Three strictly correlated electrons in a nanocrystal of 12 cubes

In continuous space, the density ρ is constant on unit cubes, listed with their lowest corners: A (1,3,0) 0.2, B (2,3,0) 0.2, C (1,1,1) 0.3, D (2,1,1) 0.2, E (1,2,1) 0.7, F (2,2,1) 0.3, G (0,3,1) 0.2, H (1,3,1) 0.3, J (2,3,1) 0.2, K (0,4,1) 0.1, L (2,0,2) 0.1, M (2,1,2) 0.2. Pairs at distance d repel with w = 1/d. V is the least mean repulsion of any plan, a joint distribution of the 3 positions with density ρ.

Bounds on V are rounded outwards (lower ones down, upper ones up). Gaps come from the printed numbers.

With ∫rρ = (5.4, 7.9, 4.4) and ∫r²ρ = 42.200, the mean d² of a pair is at most (42.200 − 110.93/3) ≈ 5.223, which would need a fixed centre of mass. As w is falling and convex in d², V ≥ 1.312.

A plan on cell centres becomes a continuous one, with the same distances, when all particles slide together across their cells. This one gives V ≤ 1.721:
probability | cells | d² | repulsion, rounded
0.1 | ADE | 6, 2, 2 | 0.4082 + 0.7071 + 0.7071 = 1.8224
0.1 | AEM | 2, 9, 3 | 0.7071 + 0.3333 + 0.5774 = 1.6178
0.1 | BEG | 3, 5, 2 | 0.5774 + 0.4472 + 0.7071 = 1.7317
0.1 | BEM | 3, 8, 3 | 0.5774 + 0.3536 + 0.5774 = 1.5084
0.3 | CFH | 2, 4, 2 | 0.7071 + 0.5000 + 0.7071 = 1.9142
0.1 | DEK | 2, 13, 5 | 0.7071 + 0.2774 + 0.4472 = 1.4317
0.1 | EGJ | 2, 2, 4 | 0.7071 + 0.7071 + 0.5000 = 1.9142
0.1 | EJL | 2, 6, 10 | 0.7071 + 0.4082 + 0.3162 = 1.4315

For a lower bound, take any plan and round each coordinate up or down at random, independently and without bias, to a mesh of spacing h. That adds a variance of h²/6 on average, so if w″ ≤ κ the repulsion rises by at most κh²/6 for each pair and axis, or 3κh²/2 in all. Lowering 1/d to (3c² − d²)/(2c³) for d < c makes κ = 2/c³. Whatever the plan, each cell's weight goes equally to its corners, giving node occupations m. So for any potential u on the nodes, the rounded plan costs at least the mesh bound, Σmu + min(repulsion − Σu), minimized over all their configurations. For h = 1 and c = 2.3, with an optimal u rounded:
y = 3, z = 0, x = 1, 2, 3: m = 0.025, 0.05, 0.025; u = 0.339, 0.398, 0.279
y = 4, z = 0, x = 1, 2, 3: m = 0.025, 0.05, 0.025; u = 0.228, 0.275, 0.184
y = 1, z = 1, x = 1, 2, 3: m = 0.0375, 0.0625, 0.025; u = 0.291, 0.344, 0.218
y = 2, z = 1, x = 1, 2, 3: m = 0.125, 0.1875, 0.0625; u = 0.504, 0.562, 0.401
y = 3, z = 1, x = 0, 1, 2, 3: m = 0.025, 0.175, 0.2375, 0.0875; u = 0.292, 0.535, 0.596, 0.443
y = 4, z = 1, x = 0, 1, 2, 3: m = 0.0375, 0.1, 0.1125, 0.05; u = 0.19, 0.369, 0.412, 0.282
y = 5, z = 1, x = 0, 1: m = 0.0125, 0.0125; u = 0.039, 0.132
y = 0, z = 2, x = 2, 3: m = 0.0125, 0.0125; u = 0.085, 0.039
y = 1, z = 2, x = 1, 2, 3: m = 0.0375, 0.1, 0.0625; u = 0.288, 0.336, 0.229
y = 2, z = 2, x = 1, 2, 3: m = 0.125, 0.2125, 0.0875; u = 0.489, 0.546, 0.397
y = 3, z = 2, x = 0, 1, 2, 3: m = 0.025, 0.15, 0.1875, 0.0625; u = 0.293, 0.518, 0.59, 0.426
y = 4, z = 2, x = 0, 1, 2, 3: m = 0.0375, 0.075, 0.0625, 0.025; u = 0.201, 0.355, 0.411, 0.273
y = 5, z = 2, x = 0, 1: m = 0.0125, 0.0125; u = 0.049, 0.132
y = 0, z = 3, x = 2, 3: m = 0.0125, 0.0125; u = 0.026, 0
y = 1, z = 3, x = 2, 3: m = 0.0375, 0.0375; u = 0.178, 0.113
y = 2, z = 3, x = 2, 3: m = 0.025, 0.025; u = 0.337, 0.229
Rounded down, Σmu is 1.2673 and the minimum is −0.0121, with particles at (3, 2, 1), (1, 4, 1) and (1, 2, 2).

Finer meshes, with upper bounds from sliding plans across cells of side h (the best of which stands for V in gap/V), give
h | nodes | c | mesh bound | 3κh²/2, rounded up | V ≥ | V ≤ | gap/V | time
1 | 46 | 2.3 | 1.255 | 0.247 | 1.008 | 1.721 | 47% | 0.04 s
1/2 | 207 | 1.9 | 1.401 | 0.110 | 1.291 | 1.541 | 17% | 1 s
1/3 | 556 | 1.8 | 1.436 | 0.058 | 1.378 | 1.513 | 8.9% | 16 s

Averages over the finest plan (uncertified):
one electron in | the others' centre | nearest neighbour
A, around (1.5, 3.5, 0.5) | (2.0, 2.0, 1.7) | 1.7
B, around (2.5, 3.5, 0.5) | (1.6, 2.4, 1.7) | 1.8
C, around (1.5, 1.5, 1.5) | (1.8, 3.2, 1.4) | 1.7
D, around (2.5, 1.5, 1.5) | (1.6, 3.2, 1.3) | 1.8
E, around (1.5, 2.5, 1.5) | (2.0, 2.7, 1.5) | 1.6
F, around (2.5, 2.5, 1.5) | (1.3, 2.7, 1.4) | 1.6
G, around (0.5, 3.5, 1.5) | (2.1, 2.5, 1.4) | 1.9
H, around (1.5, 3.5, 1.5) | (2.0, 2.0, 1.6) | 1.6
J, around (2.5, 3.5, 1.5) | (1.5, 2.3, 1.5) | 1.7
K, around (0.5, 4.5, 1.5) | (1.9, 2.3, 1.5) | 2.3
L, around (2.5, 0.5, 2.5) | (1.7, 2.9, 1.3) | 2.4
M, around (2.5, 1.5, 2.5) | (1.6, 3.1, 1.2) | 2.0